Building Bazley's bound for ¹A′, ³A′ and ³A″ in He₂H³⁺ (triangle with sides R and 3R/2 at 60°, R = 1.25 bohr)

Two electrons move in the continuum around fixed nuclei: H is a distance R from He(1) and He(2) is 3R/2 from it, at an angle of 60°, where R = 1.25. In atomic units Ĥ = h₁ + h₂ + 1/r₁₂, with h = −∇²/2 − 1/r_H − 2/r_He(1) − 2/r_He(2). Energies omit the nuclear repulsion, 2/1.25 + 2/1.654 + 4/1.875 ≈ 4.943. The point group is Cs, with H at (0.90, 0, 0), He(1) at (0.03, −0.90, 0) and He(2) at (−0.49, 0.90, 0). In each of the sectors ¹A′ (totally symmetric), ³A′ and ³A″ (transforming like z), the levels are E₀ ≤ E₁ ≤ …, with each multiplet counted once. Which configurations carry the lower bound on E₀?

Bounds are rounded outwards (lower ones down, upper ones up). Gaps and percentages come from the printed numbers.

The states of h below −0.61 are counted by the eigenvalues above 1 of its Birman–Schwinger kernel. Expanding that in 1950 Sturmians, with a bound on the rest, shows that eigenvalue number 30 is at most 0.963, so there are only 29: 19×a′ + 10×a″. Gaussian orbitals |i⟩ approximate those, and 8×a′ + 3×a″ more, marked °, allow for correlation. Bounds on their residuals prove h ≥ Σ eᵢ|i⟩⟨i| − 0.61(1 − P), where P projects on all 40. These are the main ones used below, with their radius about the centre of charge, their mean inverse distance from each kind of centre (which shows where they sit) and their e:

orbital | √⟨r²⟩ | ⟨1/r_H⟩ | ⟨1/r_He(1)⟩ | ⟨1/r_He(2)⟩ | e
1a′ | 1.07 | 0.91 | 1.48 | 0.98 | −4.098
2a′ | 1.27 | 0.67 | 1.11 | 1.63 | −3.468
3a′ | 1.48 | 1.26 | 0.83 | 0.65 | −2.414
1a″ | 1.72 | 0.64 | 0.66 | 0.61 | −2.024
4a′ | 2.0 | 0.60 | 0.72 | 0.68 | −1.697
5a′ | 2.4 | 0.47 | 0.60 | 0.54 | −1.625
2a″ | 2.4 | 0.47 | 0.52 | 0.54 | −1.362
7a′ | 2.8 | 0.39 | 0.47 | 0.54 | −1.341
3a″ | 2.6 | 0.47 | 0.44 | 0.42 | −1.213
4a″ | 3.6 | 0.36 | 0.36 | 0.35 | −1.041
10a′ | 4.1 | 0.34 | 0.37 | 0.35 | −0.906
16a′ | 5.1 | 0.24 | 0.27 | 0.29 | −0.748
10a″ | 6.1 | 0.22 | 0.23 | 0.22 | −0.630
20a′° | 2.9 | 0.62 | 0.72 | 0.71 | −0.463
26a′° | 2.9 | 0.52 | 0.91 | 1.27 | −0.176
13a″° | 3.2 | 0.58 | 0.71 | 0.62 | −0.120

Without repulsion a configuration has its bare energy, the sum of its e. A state with an electron outside P is only known to lie above −4.098 − 0.61 = −4.708, a ceiling on every bound from these orbitals. Bazley's projection restores part of the repulsion: by Cauchy–Schwarz, 1/r₁₂ is at least the operator that is (Q r₁₂ Q)⁻¹ on a set Q of configurations and 0 elsewhere, so that replacement lowers every level. A bound is set either by an eigenvalue of the matrix inside Q or by something left outside. Q starts from the lowest configuration. Each later step adds the lowest one outside if that holds the bound down, and otherwise the one that gains most at that step. The first few give a certificate: with their bare energies D on a diagonal and a rounded matrix M ≥ Q r₁₂ Q, completing squares in D + M⁻¹ − x leaves as many negative ones as there are eigenvalues below x. That is done with the exact M⁻¹ and shown rounded, without terms under 0.0005, and rounding M and x can leave it a little below the table's row for the same configurations. The conclusions use each table's last row, and not these short certificates.

¹A′ has 27·28/2 (a′⊗a′) + 13·14/2 (a″⊗a″) = 469 configurations. From above, 256 correlated Gaussians give −7.3364, which leaves 0.8596 to recover from bare (1a′)².

added to Q | its bare energy | bound set by | E₀ ≥ | recovered
(1a′)² | −4.098 − 4.098 = −8.196 | 1a′ 2a′ | −7.566 | 73.3%
1a′ 2a′ | −4.098 − 3.468 = −7.566 | Q's matrix | −7.455 | 86.2%
(2a′)² | −3.468 − 3.468 = −6.936 | Q's matrix | −7.431 | 89.0%
1a′ 5a′ | −4.098 − 1.625 = −5.723 | Q's matrix | −7.421 | 90.2%
1a′ 4a′ | −4.098 − 1.697 = −5.795 | Q's matrix | −7.415 | 90.9%
(3a′)² | −2.414 − 2.414 = −4.828 | Q's matrix | −7.410 | 91.4%
1a′ 20a′° | −4.098 − 0.463 = −4.561 | Q's matrix | −7.406 | 91.9%
all 469 |  | Q's matrix | −7.365 | 96.7%

For the first three, with x = −7.432:

rows of M | rows of M⁻¹, to four decimals | diagonal of D + M⁻¹ − x
1.346  −0.181  −0.386 | 0.8107  0.0894  0.1943 | 0.0467
−0.181  1.163  0.220 | 0.0894  0.8941  −0.1075 | 0.7601
−0.386  0.220  1.509 | 0.1943  −0.1075  0.7281 | 1.2241

The quadratic form is about 1.224(v₃ + 0.159v₁ − 0.088v₂)² + 0.751(v₂ + 0.142v₁)² + 0.0007v₁². Outside Q nothing is below 1a′ 3a′ at −6.512, so E₀ ≥ −7.432, against the table's −7.431.

³A′ has 27·26/2 (a′⊗a′) + 13·12/2 (a″⊗a″) = 429 configurations. From above, 256 correlated Gaussians give −6.9989, which leaves 0.5671 to recover from bare 1a′ 2a′.

added to Q | its bare energy | bound set by | E₀ ≥ | recovered
1a′ 2a′ | −4.098 − 3.468 = −7.566 | Q's matrix | −7.049 | 91.2%
2a′ 4a′ | −3.468 − 1.697 = −5.165 | Q's matrix | −7.035 | 93.6%
2a′ 20a′° | −3.468 − 0.463 = −3.931 | Q's matrix | −7.032 | 94.2%
2a′ 10a′ | −3.468 − 0.906 = −4.374 | Q's matrix | −7.027 | 95.0%
1a′ 7a′ | −4.098 − 1.341 = −5.439 | Q's matrix | −7.024 | 95.6%
1a′ 26a′° | −4.098 − 0.176 = −4.274 | Q's matrix | −7.022 | 95.9%
1a′ 16a′ | −4.098 − 0.748 = −4.846 | Q's matrix | −7.020 | 96.3%
all 429 |  | Q's matrix | −7.009 | 98.2%

For the first three, with x = −7.032:

rows of M | rows of M⁻¹, to four decimals | diagonal of D + M⁻¹ − x
1.934  −0.384  −0.156 | 0.5389  0.0937  0.0395 | 0.0049
−0.384  2.305  −0.230 | 0.0937  0.4539  0.0446 | 2.3209
−0.156  −0.230  2.671 | 0.0395  0.0446  0.3805 | 3.4815

The quadratic form is about 3.482(v₃ + 0.011v₁ + 0.013v₂)² + 2.320(v₂ + 0.040v₁)² + 0.0007v₁². Outside Q nothing is below 1a′ 3a′ at −6.512, so E₀ ≥ −7.032.

³A″ has 27·13 (a′⊗a″) = 351 configurations. From above, 256 correlated Gaussians give −5.5638, which leaves 0.5582 to recover from bare 1a′ 1a″.

added to Q | its bare energy | bound set by | E₀ ≥ | recovered
1a′ 1a″ | −4.098 − 2.024 = −6.122 | Q's matrix | −5.618 | 90.3%
1a′ 4a″ | −4.098 − 1.041 = −5.139 | Q's matrix | −5.611 | 91.5%
2a′ 2a″ | −3.468 − 1.362 = −4.830 | Q's matrix | −5.605 | 92.6%
1a″ 5a′ | −2.024 − 1.625 = −3.649 | Q's matrix | −5.600 | 93.5%
1a′ 13a″° | −4.098 − 0.120 = −4.218 | Q's matrix | −5.597 | 94.1%
1a′ 10a″ | −4.098 − 0.630 = −4.728 | Q's matrix | −5.594 | 94.6%
3a′ 3a″ | −2.414 − 1.213 = −3.627 | Q's matrix | −5.593 | 94.8%
all 351 |  | Q's matrix | −5.574 | 98.2%

For the first three, with x = −5.606:

rows of M | rows of M⁻¹, to four decimals | diagonal of D + M⁻¹ − x
1.985  −0.416  −0.288 | 0.5245  0.0597  0.0567 | 0.0085
−0.416  3.520  0.141 | 0.0597  0.2915  −0.0095 | 0.7585
−0.288  0.141  2.517 | 0.0567  −0.0095  0.4043 | 1.1803

The quadratic form is about 1.180(v₃ + 0.048v₁ − 0.008v₂)² + 0.758(v₂ + 0.079v₁)² + 0.0010v₁². Outside Q nothing is below 2a′ 1a″ at −5.492, so E₀ ≥ −5.606, against the table's −5.605.

Taking out of the full Q every configuration with an orbital of one symmetry lowers the bounds by:

orbitals | ¹A′ | ³A′ | ³A″
a′ | 0.831 (to bare (1a′)²) | 0.557 (to bare 1a′ 2a′) | 0.548 (to bare 1a′ 1a″)
a″ | 0.008 | 0.002 | 0.548 (to bare 1a′ 1a″)

The full bounds took 20 s. In the vector that attains each (uncertified), the slack comes from the projected repulsion and from replacing h by e. Those two parts reach from the unrounded bound up to that vector's own true energy, and so need not add up to the gap to the Gaussians' upper bound. That gap is also given relative to the ionization energy (the ion's ground energy, from a separate trial function, less this level's upper bound: −4.095 + 7.336 = 3.241 for ¹A′, −4.095 + 6.998 = 2.903 for ³A′, −4.095 + 5.563 = 1.468 for ³A″).

sector | leading weights | true − projected repulsion | ⟨h₁ + h₂⟩ − bare | gap
¹A′ | (1a′)² 0.925, (2a′)² 0.039, 1a′ 2a′ 0.027 | 0.7681 − 0.7416 = 0.0265 | 0.0067 | 0.0286 (0.88%)
³A′ | 1a′ 2a′ 0.995, 2a′ 4a′ 0.0021, 1a′ 7a′ 0.00054 | 0.5499 − 0.5459 = 0.0040 | 0.0066 | 0.0101 (0.35%)
³A″ | 1a′ 1a″ 0.978, 1a′ 4a″ 0.011, 2a′ 2a″ 0.0035 | 0.5288 − 0.5221 = 0.0067 | 0.0048 | 0.0102 (0.69%)